Local energies for the quantum Fredrickson–Andersen model on an open chain of four sites

The bonds ⟨ij⟩ are 1–2, 2–3, 3–4. Each site is 0 or 1 (excited, at energy δ), and at least one is excited. A site flips with amplitude −g times its number of excited neighbours. Enclose the lowest eigenvalue E₀ for
  (a) g = 1; δ = 1
  (b) g = 2; δ = 1 on sites 1, 4 and 6 elsewhere
  (c) g = 2; δ = 1

Bounds are rounded outwards (lower ones down, upper ones up). Percentages come from the rounded numbers as printed.

(a) No off-diagonal element is positive, so by Perron–Frobenius some ground state is nonnegative and has every symmetry. Up to the site permutation (1 4)(2 3), the amplitudes (with their weights) are ψ₁ on 1000 (2), ψ₂ on 0100 (2), ψ₃ on 1100 (2), ψ₄ on 1010 (2), ψ₅ on 1001 (1), ψ₆ on 0110 (1), ψ₇ on 1110 (2), ψ₈ on 1101 (2), ψ₉ on 1111 (1). The weight w counts the configurations that share an amplitude. H is symmetric for the squared norm Σ wψ², and ⟨H⟩ = Σ wψ(Hψ)/Σ wψ². On the amplitudes, H acts as
  (Hψ)₁ = ψ₁ − ψ₃
  (Hψ)₂ = ψ₂ − ψ₃ − ψ₆
  (Hψ)₃ = −ψ₁ − ψ₂ + 2ψ₃ − ψ₇
  (Hψ)₄ = 2ψ₄ − 2ψ₇ − ψ₈
  (Hψ)₅ = 2ψ₅ − 2ψ₈
  (Hψ)₆ = −2ψ₂ + 2ψ₆ − 2ψ₇
  (Hψ)₇ = −ψ₃ − 2ψ₄ − ψ₆ + 3ψ₇ − ψ₉
  (Hψ)₈ = −ψ₄ − ψ₅ + 3ψ₈ − 2ψ₉
  (Hψ)₉ = −2ψ₇ − 4ψ₈ + 4ψ₉
The row sums are 0, −1, −1, −1, 0, −2, −2, −1, −2, so E₀ ≥ −2 (Gershgorin).

For any positive ψ, the lowest level is a weighted average of the entry-by-entry ratios Hψ/ψ, as the overlap of ψ with that nonnegative ground state shows. So the least ratio is a lower bound (Barta), while ⟨H⟩ is an upper bound. ψ = (2, 4, 4, 5, 3, 6, 6, 5, 6) gives Hψ = (−2, −6, −4, −7, −4, −8, −8, −5, −8), with ratios of about −1, −1.5, −1, −1.4, −1.33, −1.33, −1.33, −1, −1.33. The least gives E₀ ≥ −3/2 = −1.5, and ⟨H⟩ = (−8 − 48 − 32 − 70 − 12 − 48 − 96 − 50 − 48)/(8 + 32 + 32 + 50 + 9 + 36 + 72 + 50 + 36) = −412/325 ≤ −1.2676.

ψ = (5, 13, 11, 15, 9, 19, 18, 14, 18) gives Hψ = (−6, −17, −14, −20, −10, −24, −24, −18, −20), with ratios of about −1.2, −1.31, −1.27, −1.33, −1.11, −1.26, −1.33, −1.29, −1.11. The least gives E₀ ≥ −4/3 ≥ −1.3334, and ⟨H⟩ = (−60 − 442 − 308 − 600 − 90 − 456 − 864 − 504 − 360)/(50 + 338 + 242 + 450 + 81 + 361 + 648 + 392 + 324) = −614/481 ≤ −1.2765.

Hence −1.3334 ≤ E₀ ≤ −1.2765, a gap of 2.5% of the trial energy's depth below the best unsymmetrized configuration (at 1). Numerically (uncertified) E₀ ≈ −1.2782, so the lower bound has 97% of the slack.

(b) Now
  (Hψ)₁ = ψ₁ − 2ψ₃
  (Hψ)₂ = 6ψ₂ − 2ψ₃ − 2ψ₆
  (Hψ)₃ = −2ψ₁ − 2ψ₂ + 7ψ₃ − 2ψ₇
  (Hψ)₄ = 7ψ₄ − 4ψ₇ − 2ψ₈
  (Hψ)₅ = 2ψ₅ − 4ψ₈
  (Hψ)₆ = −4ψ₂ + 12ψ₆ − 4ψ₇
  (Hψ)₇ = −2ψ₃ − 4ψ₄ − 2ψ₆ + 13ψ₇ − 2ψ₉
  (Hψ)₈ = −2ψ₄ − 2ψ₅ + 8ψ₈ − 4ψ₉
  (Hψ)₉ = −4ψ₇ − 8ψ₈ + 14ψ₉
The row sums are −1, 2, 1, 1, −2, 4, 3, 0, 2, so E₀ ≥ −2.

ψ = (3, 1, 2, 2, 5, 1, 2, 3, 3) gives Hψ = (−1, 0, 2, 0, −2, 0, 6, −2, 10), with ratios of about −0.33, 0, 1, 0, −0.4, 0, 3, −0.67, 3.33. The least gives E₀ ≥ −2/3 ≥ −0.6667, and ⟨H⟩ = (−6 + 8 − 10 + 24 − 12 + 30)/(18 + 2 + 8 + 8 + 25 + 1 + 8 + 18 + 9) = 34/97 ≤ 0.3506.

ψ = (4, 1, 2, 3, 12, 1, 2, 6, 4) gives Hψ = (0, 0, 0, 1, 0, 0, 0, 2, 0), with ratios of about 0, 0, 0, 0.33, 0, 0, 0, 0.33, 0. The least gives E₀ ≥ 0, and ⟨H⟩ = (6 + 24)/(32 + 2 + 8 + 18 + 144 + 1 + 8 + 72 + 16) = 30/301 ≤ 0.0997.

Hence 0 ≤ E₀ ≤ 0.0997, a gap of 11% of the trial energy's depth below the best unsymmetrized configuration (at 1). Numerically E₀ ≈ 0.0907, so the lower bound has 91% of the slack.

(c) Now
  (Hψ)₁ = ψ₁ − 2ψ₃
  (Hψ)₂ = ψ₂ − 2ψ₃ − 2ψ₆
  (Hψ)₃ = −2ψ₁ − 2ψ₂ + 2ψ₃ − 2ψ₇
  (Hψ)₄ = 2ψ₄ − 4ψ₇ − 2ψ₈
  (Hψ)₅ = 2ψ₅ − 4ψ₈
  (Hψ)₆ = −4ψ₂ + 2ψ₆ − 4ψ₇
  (Hψ)₇ = −2ψ₃ − 4ψ₄ − 2ψ₆ + 3ψ₇ − 2ψ₉
  (Hψ)₈ = −2ψ₄ − 2ψ₅ + 3ψ₈ − 4ψ₉
  (Hψ)₉ = −4ψ₇ − 8ψ₈ + 4ψ₉
The row sums are −1, −3, −4, −4, −2, −6, −7, −5, −8, so E₀ ≥ −8.

ψ = (1, 2, 2, 2, 1, 3, 3, 2, 3) gives Hψ = (−3, −8, −8, −12, −6, −14, −15, −12, −16), with ratios of about −3, −4, −4, −6, −6, −4.67, −5, −6, −5.33. The least gives E₀ ≥ −6, and ⟨H⟩ = (−6 − 32 − 32 − 48 − 6 − 42 − 90 − 48 − 48)/(2 + 8 + 8 + 8 + 1 + 9 + 18 + 8 + 9) = −352/71 ≤ −4.9577.

ψ = (3, 6, 7, 12, 8, 12, 15, 14, 19) gives Hψ = (−11, −32, −34, −64, −40, −60, −79, −74, −96), with ratios of about −3.67, −5.33, −4.86, −5.33, −5, −5, −5.27, −5.29, −5.05. The least gives E₀ ≥ −16/3 ≥ −5.3334, and ⟨H⟩ = (−66 − 384 − 476 − 1536 − 320 − 720 − 2370 − 2072 − 1824)/(18 + 72 + 98 + 288 + 64 + 144 + 450 + 392 + 361) = −88/17 ≤ −5.1764.

Hence −5.3334 ≤ E₀ ≤ −5.1764, a gap of 2.5% of the trial energy's depth below the best unsymmetrized configuration (at 1). Numerically E₀ ≈ −5.1839, so the lower bound has 95% of the slack.